Lowest level of a polyomino of 18 squares with free and repulsive walls

· · · · A ·
· · · · B C
D E F G H I
J K L M N O
P Q · R · ·

In the union of these 18 unit squares, a particle has the energy ∫|∇ψ|² + ∮αψ², so that ∂ψ/∂n + αψ = 0 on the boundary. Here α = 5 along the right of Q, the bottom of L and the bottom of R; and α = 0 (free, or Neumann) on every other wall. Bound the lowest eigenvalue λ, in the continuum. How does λ respond to a change of one wall?

Bounds are rounded outwards (lower ones down, upper ones up). Gaps come from the printed bounds.

A constant ψ gives λ ≤ (5×3)/18 = 5/6. Along a straight run of squares, the energy per unit probability is at least the lowest level of an interval with the same length and end coefficients.

direction | runs | length | α at the ends | level ≥
along x | A, R | 1 | 0, 0 | 0
along x | BC | 2 | 0, 0 | 0
along x | DEFGHI, JKLMNO | 6 | 0, 0 | 0
along x | PQ | 2 | 0, 5 | 0.5104
along y | ABHN | 4 | 0, 0 | 0
along y | CIO, DJP, EKQ | 3 | 0, 0 | 0
along y | FL | 2 | 0, 5 | 0.5104
along y | GMR | 3 | 0, 5 | 0.2410

No square's two runs are cheaper than A's, so slicing gives only λ ≥ 0.

From above, try a piecewise bilinear ψ with these corner values:

 ·  ·  ·  · 19 19  ·
 ·  ·  ·  · 18 18 18
 5  5  6  9 14 16 17
 4  4  5  7 11 14 16
 3  3  1  3  8 14 15
 3  2  0  1  1  ·  ·

Summed over A to R, ∫|∇ψ|² = (6 + 64 + 16 + 6 + 12 + 52 + 160 + 76 + 28 + 6 + 48 + 120 + 196 + 144 + 16 + 4 + 30 + 184)/6 = 584/3 and ∫ψ² = (12324 + 9832 + 10720 + 732 + 906 + 1666 + 3862 + 6844 + 8944 + 444 + 402 + 636 + 1990 + 5040 + 7840 + 274 + 96 + 466)/36 = 36509/18. The integral of ψ² is 17/3 where α = 5. So λ ≤ 4014/36509 ≤ 0.1100.

Hersch's method gives each shared edge its own number p, and adds p∫ψ² over that edge to the energy on one side and −p∫ψ² on the other, which changes nothing in total. Each square then separates into intervals with these Robin coefficients at their ends (α at walls), and λ is at least the lowest square's level. The table gives each interval's two coefficients and its ground state, with rounded constants and coordinates measured within the square, and adds up the exact levels, each rounded down.

square | x ends: ground state | y ends: ground state | level ≥
A | (0, 0): 1 | (0.094, 0): cos(0.302(1−y)) | 0.0911
B | (0, −0.012): cosh(0.110x) | (0.223, −0.094): cos(0.322y − 0.61) | −0.0121 + 0.1035 = 0.0914
C | (0.012, 0): cos(0.109(1−x)) | (0.082, 0): cos(0.283(1−y)) | 0.0119 + 0.0798 = 0.0917
D | (0, −0.071): cosh(0.270x) | (0.174, 0): cos(0.405(1−y)) | −0.0728 + 0.1643 = 0.0915
E | (0.071, −0.254): cosh(0.462x + 0.15) | (0.341, 0): cos(0.553(1−y)) | −0.2139 + 0.3055 = 0.0916
F | (0.254, −0.386): cosh(0.490x + 0.57) | (0.374, 0): cos(0.576(1−y)) | −0.2405 + 0.3317 = 0.0912
G | (0.386, −0.385): sinh(0.384x + 3.0) | (0.26, 0): cos(0.489(1−y)) | −0.1476 + 0.2389 = 0.0913
H | (0.385, −0.107): cos(0.465x − 0.69) | (0.131, −0.223): cosh(0.354y + 0.39) | 0.2164 − 0.1251 = 0.0913
I | (0.107, 0): cos(0.321(1−x)) | (0.076, −0.082): cosh(0.111y + 0.84) | 0.1032 − 0.0123 = 0.0909
J | (0, 0.093): cos(0.300x) | (0.212, −0.174): sin(0.0331y + 0.16) | 0.0901 + 0.0010 = 0.0911
K | (−0.093, 0.056): cosh(0.207(1−x) + 0.28) | (0.748, −0.341): sin(0.366y + 0.45) | −0.0428 + 0.1336 = 0.0908
L | (−0.056, −0.703): cosh(0.972x − 0.058) | (5, −0.374): sin(1.02y + 0.20) | −0.9449 + 1.0360 = 0.0911
M | (0.703, −0.529): sinh(0.433x + 0.72) | (0.796, −0.26): sin(0.528y + 0.59) | −0.1872 + 0.2783 = 0.0911
N | (0.529, −0.179): cos(0.478x − 0.84) | (0, −0.131): cosh(0.370y) | 0.2282 − 0.1370 = 0.0912
O | (0.179, 0): cos(0.411(1−x)) | (0, −0.076): cosh(0.279y) | 0.1688 − 0.0780 = 0.0908
P | (0, 0.358): cos(0.565x) | (0, −0.212): cosh(0.477y) | 0.3190 − 0.2279 = 0.0911
Q | (−0.358, 5): sin(1.03(1−x) + 0.20) | (0, −0.748): cosh(0.988y) | 1.0681 − 0.9771 = 0.0910
R | (0, 0): 1 | (5, −0.796): sin(0.305y + 0.061) | 0.0929

Hence λ ≥ 0.0908, set by K and O. Subdividing tightens this. Each row below uses the optimal p on its grid for the lower bound, and Rayleigh–Ritz with piecewise biquadratic functions for the upper one. Graded parts grow as 1:3:5:… from both ends.

parts per side | numbers p | functions | lower | upper | gap/upper | time
1 | 24 | 97 | 0.0913 | 0.1001 | 8.8% | 10 ms
2 equal | 120 | 337 | 0.0952 | 0.0991 | 3.9% | 20 ms
4 graded | 528 | 1249 | 0.0973 | 0.0985 | 1.2% | 50 ms
8 graded | 2208 | 4801 | 0.09805 | 0.09835 | 0.31% | 0.2 s
16 graded | 9024 | 18817 | 0.098256 | 0.098333 | 0.078% | 1.0 s

With a single wall changed, the same two methods give these enclosures of λ, for seven of the 14 walls.

wall | α | lower | upper
bottom of L | 5 → 0 | 0.07270 | 0.07286
right of Q | 5 → 0 | 0.08668 | 0.08691
bottom of R | 5 → 0 | 0.07821 | 0.07844
bottom of PQ | 0 → ∞ | 0.1016 | 0.1018
top of A | 0 → ∞ | 0.1918 | 0.1921
top of C | 0 → ∞ | 0.2532 | 0.2553
left of R | 0 → ∞ | 0.1083 | 0.1089